IMS localization for one electron and a row of nuclei

(a) One electron has H = −∇² − Σ2Zᵢ/rᵢ in Rydberg units, with fixed charges Z = (2, 3) on a line at x = (0, 3). Enclose its lowest energy E₀, without the nuclei's repulsion.
(b) As in (a), with x = (0, 16).

Bounds are rounded outwards (lower ones down, upper ones up), and each ramp's cost is rounded up. Percentage gaps come from the rounded numbers as printed.

(a) Sharing the kinetic energy in proportion to the charges gives the united atom's energy. The united atom gives E₀ ≥ −(2 + 3)² = −25. To use the distances, write H = ΣJHJ − Σ|∇J|² for cut-offs J on overlapping slabs, with ΣJ² = 1. A cosine ramp of width w costs π²/(4w²) < 5/(2w²), and a slab pays for its narrower ramp. With the kinetic energy a slab's own nucleus gives at least −Z², and each other one at least −2Z over its distance from the slab.

With the ramp on [1, 9/4], the slabs give
  around x = 0: −4 − 8 − 8/5 = −68/5 = −13.6
  around x = 3: −9 − 4 − 8/5 = −73/5 = −14.6
and E₀ is at least the least of these.

The 1s state of charge Z has ⟨1/r⟩ = 1/R − (1/R + Z)e^(−2ZR) about a point at distance R. The 1s state at x = 3 gives E₀ ≤ −9 − 4/3 + 40e^(−18)/3 < −10.3.

So −14.6 ≤ E₀ ≤ −10.3, a gap of 42% of the upper bound's size.

(b) The united atom gives E₀ ≥ −(2 + 3)² = −25.

With the ramp on [9, 14], the slabs give
  around x = 0: −4 − 3 − 1/10 = −71/10 = −7.1
  around x = 16: −9 − 4/9 − 1/10 = −859/90 > −9.545
and E₀ is at least the least of these.

The 1s state at x = 16 gives E₀ ≤ −9 − 1/4 + 49e^(−96)/4 < −9.249.

So −9.545 ≤ E₀ ≤ −9.249, a gap of 3.2% of the upper bound's size.